Quantum bond vibrations in a C₁₀H₁₀ skeleton with one four-membered ring

In a Su–Schrieffer–Heeger model without Coulomb terms, 10 π electrons in all, each of spin ½, move on 10 carbon atoms, bonded along 1–2–3–4–5–6–7–8–5, 4–9–10. The one-electron matrix h has −t on each of the 10 bonds, and each t is the coordinate of its own untruncated oscillator, with the potential (t − 1)²/κ and the quantum ω. In units of an unstrained bond's hopping, κ = 0.8 and ω = 0.05. Enclose the ground energy E, counted from the free oscillators' zero-point energy.

Bounds are rounded outwards (lower ones down, upper ones up), and both terms of a bond's energy are rounded so as to lower it. The tables' gaps come from the printed numbers.

At t = 1, det(x + h) = x²(x⁸ − 10x⁶ + 31x⁴ − 33x² + 8). The occupied Hückel levels are −2.282, −1.697, −1.254, −0.582, 0, which before rounding give −11.631. A Lewis structure that doubles 1–2, 3–4, 5–8, 6–7, 9–10, at t = 1.8, gives E ≤ −5·2.8 = −14.

At any geometry the electrons' energy is at least −tr|X|, with X = h − μ, and tr|X| ≤ tr(A + XA⁻¹X)/2 for every matrix A > 0. That is quadratic in the t's, so H lies above a set of softened harmonic oscillators. For μ = 0 and a diagonal A, each atom adds −A/2. A bond gains −ct², with c the mean of 1/A on its two atoms, and its ground energy is −c/(1 − κc) + (ω/2)(√(1 − κc) − 1).
A = 2.2, as in McClelland's bound, gives E ≥ −10·1.1 − 10(0.7143 + 0.0051) = −18.194. Better, take A = 1.7 on the two atoms with one bond, 2.2 on the six atoms with two bonds and 2.6 on the two atoms with three bonds:
two bonds of type 1–2: c = 195/374, 1 − κc = 109/187, energy −0.8945 − 0.006
three bonds of type 2–2: c = 5/11, 1 − κc = 7/11, energy −0.7143 − 0.0051
four bonds of type 2–3: c = 60/143, 1 − κc = 95/143, energy −0.6316 − 0.0047
one bond of type 3–3: c = 5/13, 1 − κc = 9/13, energy −0.5556 − 0.0042
So E ≥ −(2·1.7 + 6·2.2 + 2·2.6)/2 − 2·0.9005 − 3·0.7194 − 4·0.6363 − 1·0.5598 = −17.9642.

From above, relaxing the bonds to t = 1 + κp, with p the bond order, moves the levels to −3.20, −2.51, −1.99, −1.16, −0.54, at an elastic cost of 3.655. From the unrounded levels, that determinant gives E ≤ −15.139, and mixing in states with one phonon and one electron–hole pair gives E ≤ −15.155 (20 ms). The unrounded levels' HOMO–LUMO gap goes from 0 to 1.084. The tables give upper minus lower bound relative to the upper bound's gain over Hückel, here 3.524. The choice A = |X|, with μ at the Fermi level, makes the inequality exact at one geometry. At the relaxed one its diagonal is 1.56, 2.11, 1.82, 2.24, 2.09, 1.64, 1.84, 1.76, 2.07, 1.64. The first two rows are worked above, and the last bound is a separate certificate with a full matrix A.
A | E ≥ | gap
a number | −18.194 | 86%
by number of bonds | −17.9642 | 80%
|X| with every t ≈ 1.46 | no bound: A is singular | undefined
|X| at the relaxed geometry | no bound: the oscillators are unstable | undefined
optimized (0.2 s) | −15.340 | 5.2%

The optimized A leaves frequencies of 0.02, 0.47, 0.54, 0.57, 0.61, 0.67, 0.75, 0.79, 0.82, 0.84 times ω. Against the determinant it loses 0.201, 51% of that in the potential's minimum and 49% in zero-point energy, while the phonon admixture gains 0.016. Uncertified:
bonds | relaxed t | mean t in the lower bound
1–2 | 1.73 | 1.70
2–3 | 1.33 | 1.36
3–4 | 1.63 | 1.57
4–5 | 1.32 | 1.39
4–9 | 1.28 | 1.27
5–6 | 1.73 | 1.34
5–8 | 0.99 | 1.34
6–7 | 1.06 | 1.44
7–8 | 1.79 | 1.44
9–10 | 1.75 | 1.75

one change | range of relaxed t | E ≥, relaxed A | E ≥, optimized A | E ≤ | gap
ω = 0.03 | as above | unstable | −15.303 | −15.148 | 4.4%
ω = 0.3 | as above | unstable | −15.813 | −15.225 | 16%
ω = 0.5 | as above | unstable | −16.167 | −15.273 | 25%
ω = 1 | as above | unstable | −16.960 | −15.370 | 43%
κ = 0.1 | 1.00 to 1.09 | unstable | −12.125 | −12.051 | 18%
κ = 0.2 | 1.01 to 1.19 | unstable | −12.577 | −12.478 | 12%
κ = 0.3 | 1.00 to 1.29 | unstable | −13.032 | −12.912 | 9.4%
κ = 1.2 | 0.99 to 2.19 | unstable | −17.218 | −17.007 | 3.9%
κ = 1.5 | 0.98 to 2.50 | unstable | −18.646 | −18.419 | 3.3%